Ground-state bootstrap of a loop of three Josephson junctions

Superconducting islands 1 and 2 and the ground, 0, are joined by the junctions 1–0, 1–2 (area 2) and 2–0. A junction of the default area, 1, has capacitance C and Josephson energy 3, in units of e²/2C. H = 4nᵀc⁻¹n + V, where c is the capacitance matrix in units of C, nⱼ = −i ∂/∂φⱼ counts Cooper pairs, with no cut-off, and
  V = −3 cos φ₁ − 3 cos φ₂ − 6 cos(φ₁ − φ₂).
Bound the ground energy E₀ on both sides.

Bounds, including derived ones, are rounded outwards (lower ones down, upper ones up). Gaps and growth factors come from the printed numbers.

Here c = [3, −2; −2, 3], so the charging energy is 2.4n₁² + 3.2n₁n₂ + 2.4n₂². The ground state is invariant under (φ₁, φ₂) → (−φ₁, −φ₂) and (φ₁, φ₂) → (φ₂, φ₁). For an angle θ, write i[H, θ] = 2κm with [θ, m] = i, and V′ = i[m, V]. The stationarity of m sin tθ is the recursion 2κt⟨m cos tθ m⟩ = ⟨V′ sin tθ⟩ − ½κt³⟨cos tθ⟩. For instance, at t = 1:
  θ = φ₁: κ = 2.4, m = (3n₁ + 2n₂)/3, V′ = 3 sin φ₁ + 2 sin φ₂ + 2 sin(φ₁ − φ₂)
    ⟨m cos θ m⟩ = (15 − 12⟨cos φ₁⟩ + 10⟨cos φ₂⟩ − 15⟨cos 2φ₁⟩ − 10⟨cos(φ₁ + φ₂)⟩ + 10⟨cos(φ₁ − φ₂)⟩ − 10⟨cos(2φ₁ − φ₂)⟩)/48
  θ = φ₁ − φ₂: κ = 1.6, m = 0.5n₁ − 0.5n₂, V′ = 1.5 sin φ₁ − 1.5 sin φ₂ + 6 sin(φ₁ − φ₂)
    ⟨m cos θ m⟩ = (60 + 15⟨cos φ₁⟩ + 15⟨cos φ₂⟩ − 16⟨cos(φ₁ − φ₂)⟩ − 15⟨cos(2φ₁ − φ₂)⟩ − 15⟨cos(φ₁ − 2φ₂)⟩ − 60⟨cos(2φ₁ − 2φ₂)⟩)/64

For a real periodic F, H is the local energy ε = (H exp F)/exp F plus a positive form in the operators ∂ⱼ − ∂ⱼF. Take
  F = 0.6 cos φ₁ + 0.6 cos φ₂ + 1.2 cos(φ₁ − φ₂)
  ∂₁F = −0.6 sin φ₁ − 1.2 sin(φ₁ − φ₂)
  ∂₂F = −0.6 sin φ₂ + 1.2 sin(φ₁ − φ₂)
  ε = −2.016 − 2.136 cos φ₁ − 2.136 cos φ₂ + 0.432 cos 2φ₁ + 0.576 cos(φ₁ + φ₂) − 4.656 cos(φ₁ − φ₂) + 0.432 cos 2φ₂ + 0.576 cos(2φ₁ − φ₂) + 0.576 cos(φ₁ − 2φ₂) + 1.152 cos(2φ₁ − 2φ₂)
A sum of squares proves ε ≥ −7.84, so E₀ ≥ −7.84. With more harmonics,
  F = 0.76 cos φ₁ + 0.76 cos φ₂ − 0.07 cos(φ₁ + φ₂) + 1.53 cos(φ₁ − φ₂) − 0.07 cos(2φ₁ − φ₂) − 0.07 cos(φ₁ − 2φ₂) − 0.04 cos(2φ₁ − 2φ₂)
  ε = −3.31112 − 1.64984 cos φ₁ − 1.64984 cos φ₂ + 0.65056 cos 2φ₁ + 0.35632 cos(φ₁ + φ₂) − 3.93984 cos(φ₁ − φ₂) + 0.65056 cos 2φ₂ + 0.0196 cos 3φ₁ − 0.2128 cos(2φ₁ + φ₂) + 0.56728 cos(2φ₁ − φ₂) − 0.2128 cos(φ₁ + 2φ₂) + 0.56728 cos(φ₁ − 2φ₂) + 0.0196 cos 3φ₂ − 0.17024 cos(3φ₁ − φ₂) + 0.0196 cos(2φ₁ + 2φ₂) + 1.70184 cos(2φ₁ − 2φ₂) − 0.17024 cos(φ₁ − 3φ₂) − 0.30568 cos(3φ₁ − 2φ₂) − 0.30568 cos(2φ₁ − 3φ₂) + 0.01372 cos(4φ₁ − 2φ₂) − 0.188 cos(3φ₁ − 3φ₂) + 0.01372 cos(2φ₁ − 4φ₂) + 0.01344 cos(4φ₁ − 3φ₂) + 0.01344 cos(3φ₁ − 4φ₂) + 0.00512 cos(4φ₁ − 4φ₂)
Now ε ≥ −7.51, so E₀ ≥ −7.51.

At level L, an operator O combines products of up to L of V's exponentials, and of up to L − 1 with one nⱼ. Every state has ⟨O†O⟩ ≥ 0, and the ground state is stationary and has ⟨O†[H, O]⟩ ≥ 0 too. The least and greatest ⟨H⟩ that they allow bound E₀, by exactly checked semidefinite duals. The gap is from the lower bound to the best trial energy, relative to the zero-point energy, E₀ − min V ≈ 4.62.

L | operators | lower, from ⟨O†O⟩ alone | lower | upper | gap | seconds
1 | 9 | −7.79 | −7.72 | none | 0.074 | 0.09
2 | 33 | −7.404 | −7.3842 | −6.29 | 0.0014 | 0.2
3 | 75 | −7.3823 | −7.37800 | −7.314 | 3.0×10⁻⁵ | 1
4 | 135 | −7.3791 | −7.3778700 | −7.351 | 2.1×10⁻⁶ | 8

Trial states give E₀ ≤ −5.96 (a product state) and E₀ ≤ −7.3778605 (all |nⱼ| ≤ 15). With constraints left out at level 2:

restriction | lower | distance from the best trial energy grows by
only multiples of one term's angle | −7.3858 | ×1.3
⟨O†[H, O]⟩ ≥ 0 only at level 1, stationarity kept | −7.403 | ×4.0
no product of two exponentials | −7.417 | ×6.2
no new operator uses φ₁ or φ₂ | −7.57 | ×30
no new operator uses φ₁ − φ₂ | −7.399 | ×3.3

The constraints bound other means too. The last two columns are uncertified.

mean of | certified at level 2, with ⟨H⟩ ≤ the trial energy | an optimum of ⟨O†O⟩ ≥ 0 at level 1 | product state
cos φ₁ | [0.7520, 0.7581] | 0.76 | 0.80
cos(φ₁ − φ₂) | [0.8334, 0.8354] | 0.84 | 0.64
n₁² | [0.8191, 0.8277] | 0.69 | 0.57
n₁n₂ | [−0.5630, −0.5551] | −0.48 | 0 within 10⁻⁴

O = −0.2 sin φ₁ + 0.2 sin φ₂ − sin(φ₁ − φ₂) has zero mean, ⟨O[H, O]⟩ ≤ 1.653 and ⟨O²⟩ ≥ 0.355, so E₁ − E₀ ≤ 4.657 (diagonalization gives 4.250). With a flux phase of π/2 on junction 1–2 instead, level 2 and a trial state put E₀ in [−6.3051, −6.3004], higher by at least 1.07. With a flux phase of π on junction 1–2 instead, level 2 and a trial state put E₀ in [−4.2144, −4.2101], higher by at least 3.16. The harmonic approximation min V + ½Σω, with min V ≈ −12 and ω ≈ 4.90, 4.90, gives −7.1, which is provably too high.